The order of the low levels of two electrons on six charges 1/2 (triangle with its midpoints, R = 3 bohr)

Two electrons move in the continuum around fixed point charges: X(1), X(2) and X(3) form an equilateral triangle of side 2R, and X(4), X(5) and X(6) are the midpoints of the sides opposite them, in that order, where R = 3. In atomic units Ĥ = h₁ + h₂ + 1/r₁₂, with h = −∇²/2 − (1/2)/r_X(1) − (1/2)/r_X(2) − (1/2)/r_X(3) − (1/2)/r_X(4) − (1/2)/r_X(5) − (1/2)/r_X(6). Energies omit the Coulomb energy among the centres, 9·(1/4)/3 + 3·(1/4)/5.196 + 3·(1/4)/6 ≈ 1.019. The point group is D3h, with X(1) at (3.46, 0, 0) and X(4) at (−1.73, 0, 0) and the others placed by symmetry. Levels are numbered 1¹A₁′, 2¹A₁′, … in each sector. How much of their order can be proved?

Bounds are rounded outwards (lower ones down, upper ones up). Gaps come from the printed numbers.

The states of h below −0.216 are counted by the eigenvalues above 1 of its Birman–Schwinger kernel. Expanding that in 1224 Sturmians, with a bound on the rest, shows that eigenvalue number 29 is at most 0.965, so there are only 28: 6×a₁′ + 6×e′ + 3×a₂″ + 3×e″ + a₂′. Gaussian orbitals |i⟩ approximate those, and 3×a₁′ + a₂′ + 2×e′ + e″ more allow for correlation. Bounds on their residuals prove h ≥ Σ eᵢ|i⟩⟨i| − 0.216(1 − P), where P projects on all 38. These are the main ones used below, with their radius about the centre of charge, their mean inverse distance from each kind of centre (which shows where they sit) and their e:

orbital | √⟨r²⟩ | ⟨1/r_X(1)⟩ | ⟨1/r_X(4)⟩ | e
1a₁′ | 2.38 | 0.30 | 0.49 | −0.9480
1e′ | 3.26 | 0.32 | 0.39 | −0.7273
1a₂″ | 3.62 | 0.24 | 0.31 | −0.5615
2a₁′ | 4.41 | 0.30 | 0.30 | −0.5270
2e′ | 4.1 | 0.30 | 0.32 | −0.5093
3a₁′ | 5.1 | 0.21 | 0.22 | −0.3992

Without repulsion a configuration has its bare energy, the sum of its e. A state with an electron outside P is only known to lie above −0.9480 − 0.216 = −1.1640, a ceiling on every bound from these orbitals. Bazley's projection restores part of the repulsion: by Cauchy–Schwarz, 1/r₁₂ is at least the operator that is (Q r₁₂ Q)⁻¹ on a set Q of configurations and 0 elsewhere, so that replacement lowers every level. Here Q holds all 1444 products, and the true Ĥ in the same space gives upper bounds (19 s). Each gap is relative to the level's distance below the one-electron ion at −0.948.

level | leading configuration (uncertified) | its bare energy | lower | upper | gap
1¹A₁′ | (1a₁′)² 88% | −0.9480 − 0.9480 = −1.8960 | −1.554 | −1.546 | 1.3%
1³E′ | 1a₁′ 1e′ 95% | −0.9480 − 0.7273 = −1.6753 | −1.432 | −1.429 | 0.62%
1¹E′ | 1a₁′ 1e′ 78% | −0.9480 − 0.7273 = −1.6753 | −1.348 | −1.340 | 2.0%
1³A₂″ | 1a₁′ 1a₂″ 92% | −0.9480 − 0.5615 = −1.5095 | −1.271 | −1.265 | 1.9%
1³A₁′ | 1a₁′ 2a₁′ 91% | −0.9480 − 0.5270 = −1.4750 | −1.257 | −1.253 | 1.3%
2¹E′ | 1a₁′ 2e′ 43% | −0.9480 − 0.5093 = −1.4573 | −1.250 | −1.246 | 1.3%
1¹A₂″ | 1a₁′ 1a₂″ 78% | −0.9480 − 0.5615 = −1.5095 | −1.237 | −1.228 | 3.2%
2³E′ | 1a₁′ 2e′ 91% | −0.9480 − 0.5093 = −1.4573 | −1.224 | −1.219 | 1.8%
2¹A₁′ | 1a₁′ 2a₁′ 66% | −0.9480 − 0.5270 = −1.4750 | −1.223 | −1.213 | 3.8%
1³A₂′ | (1e′)² 93% | −0.7273 − 0.7273 = −1.4546 | −1.218 | −1.215 | 1.1%
3¹A₁′ | 1a₁′ 3a₁′ 54% | −0.9480 − 0.3992 = −1.3472 | −1.171 | −1.167 | 1.8%

The same calculation puts every other level at −1.164 or above, so exactly 4·1 + 2·2 + 3·3 + 2·6 = 29 states lie lower, counting each level's spin and spatial degeneracy. The proved order is 1¹A₁′ < 1³E′ < 1¹E′ < 1³A₂″ < 1³A₁′ < 2¹E′ < 1¹A₂″ < {2³E′, 2¹A₁′, 1³A₂′} < 3¹A₁′, with chains of overlapping enclosures in braces. Within braces, 2³E′ lies below 1³A₂′. Repulsion puts 1³A₁′ below 1¹A₂″, although 1a₁′ 2a₁′ starts 0.0345 above 1a₁′ 1a₂″.

Separate Temple–Lehmann bounds with correlated Gaussians narrow 1¹A₁′ to [−1.54829400, −1.54828480], 1³E′ to [−1.4297061, −1.4296365] and 1¹E′ to [−1.342600, −1.342232].

Where one configuration makes up at least half of both a triplet and a singlet of the same symmetry, the best of these enclosures test Hund's rule. The means are those of the pure configuration in each spin:

configuration | levels | ⟨r₁₂⟩ | ⟨1/r₁₂⟩ | singlet − triplet | lower level
1a₁′ 1e′ | 1³E′, 1¹E′ | 4.31, 3.14 | 0.265, 0.416 | [0.0870365, 0.0874741] | triplet
1a₁′ 1a₂″ | 1³A₂″, 1¹A₂″ | 4.33, 3.73 | 0.266, 0.343 | [0.028, 0.043] | triplet
1a₁′ 2a₁′ | 1³A₁′, 2¹A₁′ | 4.73, 4.50 | 0.243, 0.321 | [0.030, 0.044] | triplet